The ground-state spin of Fe₇ as a sulfide-bridged trigonal prism with one end capped

Site 1 is Fe²⁺ (s = 2); sites 2…7 are Fe³⁺ (s = 5/2). H = Σ J Sᵢ·Sⱼ over 12 bonds (model values, cm⁻¹):
J = 400 on 2–5, 3–6, 4–7
J = 200 on 1–2, 1–3, 1–4, 2–3, 2–4, 3–4, 5–6, 5–7, 6–7
Without diagonalizing, which total spin from 0 to 17 has the least energy E(S)? M is the total Sᶻ.

Bounds, including those in the coupled state's steps, are rounded outwards (lower ones down, upper ones up). Differences and the percentage come from the printed bounds.

Lieb–Mattis fails on the loop 1–2–3–1, with its 3 antiferromagnetic bonds. A best collinear state turns 3, 4, 5 down and frustrates 1–2, 3–4, 6–7, for an energy −18000 + 2×3500 = −11000 and |M| = 2.

S(A) sums the spins on the sites A, and a ⊗ b → c gives the sizes of two spins and of their sum. In a coupled state Sᵢ acts as gᵢS(A) (projection theorem), with g = 1 at first. Joining A to B adds the energy K times the product S(A)·S(B), where K = Σ J gᵢgⱼ over the bonds between them:
  Align S(1,6) to 9/2: g = 4/9 for s = 2 and 5/9 for s = 5/2.
  Align S(4,5) to 5: g = 1/2.
  S₂ with S(4,5), 5/2 ⊗ 5 → 5/2: product (8.75 − 8.75 − 30)/2 = −15, K = 200×(1/2) + 400×(1/2) = 300, energy −4500; g scales by (8.75 − 15)/8.75 = −5/7 and 12/7.
  S(2,4,5) with S₇, 5/2 ⊗ 5/2 → 1: product (2 − 8.75 − 8.75)/2 = −7.75, K = 400×(6/7) + 200×(6/7) = 3600/7, energy −27900/7; g scales by 1/2 and 1/2.
  S(1,6) with S(2,4,5,7), 9/2 ⊗ 1 → 7/2: product (15.75 − 24.75 − 2)/2 = −5.5, K = 200×(−5/14)×(4/9) + 200×(3/7)×(4/9) + 200×(3/7)×(5/9) + 200×(1/2)×(5/9) = 2300/21, energy −12650/21; g scales by (24.75 − 5.5)/15.75 = 11/9 and −2/9.
  S(1,2,4,5,6,7) with S₃, 7/2 ⊗ 5/2 → 1: product (2 − 15.75 − 8.75)/2 = −11.25, K = 200×(44/81) + 200×(5/63) + 200×(−2/21) + 400×(55/81) > 377.07, energy < −4242.
So min E ≤ −4500 − 27900/7 − 12650/21 − 4242 < −13330, with S = 1. A matrix-product state certifies E(2) ≤ −14066. Any sector with a lower bound above that is out.

Split H − 900M into solvable pieces, whose minima add up to a lower bound. M′ is a piece's own M:
  400 S₂·S₅ − 400M′ is least at 5/2 ⊗ 5/2 → 0: 400×(−8.75) − 400×0 = −3500; likewise S₃·S₆ and S₄·S₇
  100 S(5,6,7)² − 500M′ is least at spin 3/2: 100×3.75 − 500×(3/2) = −375
  100 S(1,2,3,4)² − 500M′ is least at spin 3/2: 100×3.75 − 500×(3/2) = −375
The pieces' fields total 500 on 1; 500 + 400 = 900 on 2…7. The field missing on single spins costs at most 400×2 = 800. Subtract the squares' s(s+1) terms, 5850. The sum is −3×3500 − 375 − 375 − 800 − 5850 = −17900, so at M = S, E(S) ≥ −17900 + 900S. That reaches −14066 at S ≈ 4.26, and excludes S ≥ 5.

A moment bound minimizes ⟨H⟩ requiring only ⟨O†O⟩ ≥ 0 for spin polynomials O of a given degree (at degree 3, scalars and vectors on connected sites), and that S² acts as S(S+1) in the moments used. Optimality adds two facts about a sector's lowest state: ⟨[H, Sᵢ·Sⱼ×Sₖ]⟩ = 0, and ⟨[O, [H, O]]⟩ ≥ 0 for O = Σ c Sᵢ·Sⱼ. Certified bounds on E(S) (costs are for S = 2), with a dash where one wasn't run:
S | multiplets | degree 1 (6 moments, <0.1 s) ≥ | degree 2 (56, <0.1 s) ≥ | + optimality (56, <0.1 s) ≥ | + degree 3 (286, 0.5 s) ≥ | trial ≤
0 | 475 | −15943 | −14176 | −14114 | −13893 | −13797
1 | 1365 | −16178 | −14358 | −14296 | −14127 | −14019
2 | 2085 | −16051 | −14285 | −14222 | −14081 | −14066
3 | 2555 | −15681 | −13820 | −13762 | −13608 | −13511
4 | 2745 | −15072 | −13109 | – | – | –
The spins not listed are already excluded.

Degree 1 removes none; degree 2 removes S = 3 and 4; optimality removes none; degree 3 removes S = 0. E(2) is enclosed to 15 cm⁻¹ (0.11% of 14066). The bounds don't decide between S = 1 and 2. The trial energy for S = 1 is 47 cm⁻¹ above that for 2, and E(1) is enclosed to 108.

Uncertified mean ⟨Sᶻᵢ⟩ at M = S = 2 in the last relaxation (trial state in brackets): 1.92 (1.93) on {1}, −0.33 (−0.33) on {2,3,4}, 0.36 (0.35) on {5,6,7}. Over all sites they add up to M, apart from rounding.